LiH³⁺ in a hard spheroid

Let r₁ and r₂ be the distances from z = −2 and z = 2 on the axis. An electron is kept to r₁ + r₂ < 8, with ψ = 0 on the boundary and H = −½∇² − 1/r₁ − 3/r₂, in atomic units. Enclose E, the lowest level with L_z = 2, in the 3D continuum.

Bounds are rounded outwards (lower ones down, upper ones up), as are the least and greatest ratios before they are added. Gaps come from the printed numbers.

Removing the wall and merging the charges gives E ≥ −8/9.

With ξ, η = (r₁ ± r₂)/4 and ψ = (x + iy)² f(ξ)g(η), 2r₁r₂(H − ε)ψ/ψ = α(ξ) + β(η), where
  αf = (1 − ξ²)f″ − 6ξf′ − (8εξ² + 16ξ)f,
  βg = (η² − 1)g″ + 6ηg′ + (8εη² − 8η)g.
For positive f and g that vanish at the wall, min α + min β ≥ 0 proves E ≥ ε, and max α + max β ≤ 0 proves E ≤ ε, since (H − ε)ψ/ψ then has one sign (Barta). Put ξ = 1 + t in f and η = 1 − 2t in g, with derivatives in t from now on. When a quotient's numerator and denominator are expanded in t^j(1 − t)^(n − j), it is a weighted mean of the ratios of their coefficients.

At ε = −0.4:
  αf = −(2t + t²)f″ − (6 + 6t)f′ − (12.8 + 9.6t − 3.2t²)f, and a finite α needs f″(1) = −4f′(1),
  f = (1 − t)(6 − 10t + 7t² − 2t³) = 6 − 16t + 17t² − 9t³ + 2t⁴,
  α = (19.2 − 9.6t − 22.4t² − 1.6t³ + 41.6t⁴ − 6.4t⁵)/(6 − 10t + 7t² − 2t³),
  with ratios 19.2/6 ≈ 3.200, 86.4/20 ≈ 4.320, 131.2/27 ≈ 4.859, 65.6/19 ≈ 3.453, 28.8/7 ≈ 4.114, 20.8/1 ≈ 20.800.
  βg = −(t − t²)g″ − (3 − 6t)g′ − (11.2 − 28.8t + 12.8t²)g,
  g = 13 − 36t + 48t² − 37t³ + 16t⁴ − 3t⁵,
  β = (−37.6 + 177.6t − 513.8t² + 985.6t³ − 1178.2t⁴ + 818t⁵ − 291.2t⁶ + 38.4t⁷)/(13 − 36t + 48t² − 37t³ + 16t⁴ − 3t⁵),
  with ratios −37.6/13 ≈ −2.892, −85.6/55 ≈ −1.556, −237.8/105 ≈ −2.265, −235.4/118 ≈ −1.995, −137.8/83 ≈ −1.660, −66.6/36 ≈ −1.850, −14/9 ≈ −1.556, −1.2/1 ≈ −1.200.
Since 3.20 − 2.90 > 0, E ≥ −0.4.

At ε = −0.1:
  αf = −(2t + t²)f″ − (6 + 6t)f′ − (15.2 + 14.4t − 0.8t²)f,
  f = (1 − t)(6 − 9t + 5t² − t³) = 6 − 15t + 14t² − 6t³ + t⁴,
  α = (−1.2 + 6.4t − 1.6t² − 28t³ + 18.4t⁴ − 0.8t⁵)/(6 − 9t + 5t² − t³),
  with ratios −1.2/6 ≈ −0.200, 0.4/21 ≈ 0.019, 12/29 ≈ 0.414, −6.4/20 ≈ −0.320, −22.8/7 ≈ −3.257, −6.8/1 ≈ −6.800.
  βg = −(t − t²)g″ − (3 − 6t)g′ − (8.8 − 19.2t + 3.2t²)g,
  g = 10 − 18t + 12t² − 3t³,
  β = (−34 + 146.4t − 270.2t² + 242.4t³ − 96t⁴ + 9.6t⁵)/(10 − 18t + 12t² − 3t³),
  with ratios −34/10 ≈ −3.400, −23.6/32 ≈ −0.738, −24.6/40 ≈ −0.615, −29.8/25 ≈ −1.192, −6.2/8 ≈ −0.775, −1.8/1 ≈ −1.800.
Since 0.42 − 0.61 < 0, E ≤ −0.1.

Polynomials fitted to flatten α and β do better, and are checked exactly. Numerical solutions guide the fits and each ε. The ranges are taken at ε ≈ E, and gaps are relative to the free level's binding 1/2 for charge 3. Degrees 2 and 3 gave no enclosure.
degree | range of α | range of β | lower | upper | relative gap | seconds
4 | 1.0 | 0.23 | −0.33 | −0.19 | 0.28 | 0.2
6 | 0.0028 | 0.0046 | −0.23602 | −0.23548 | 0.0011 | 0.1
8 | 1.9e-4 | 4.3e-5 | −0.235761 | −0.235743 | 3.6e-5 | 0.2
11 | 2.9e-7 | 1.7e-8 | −0.235752281 | −0.235752258 | 4.6e-8 | 0.2
α and β approach the separation constants 1.802 and −1.802 (uncertified).

Scaling the wall and both foci together:
focus's z | lower | upper
1.4 | 0.55703 | 0.55704
1.8 | −0.07553 | −0.07552
2 | −0.23576 | −0.23575
2.8 | −0.50733 | −0.50732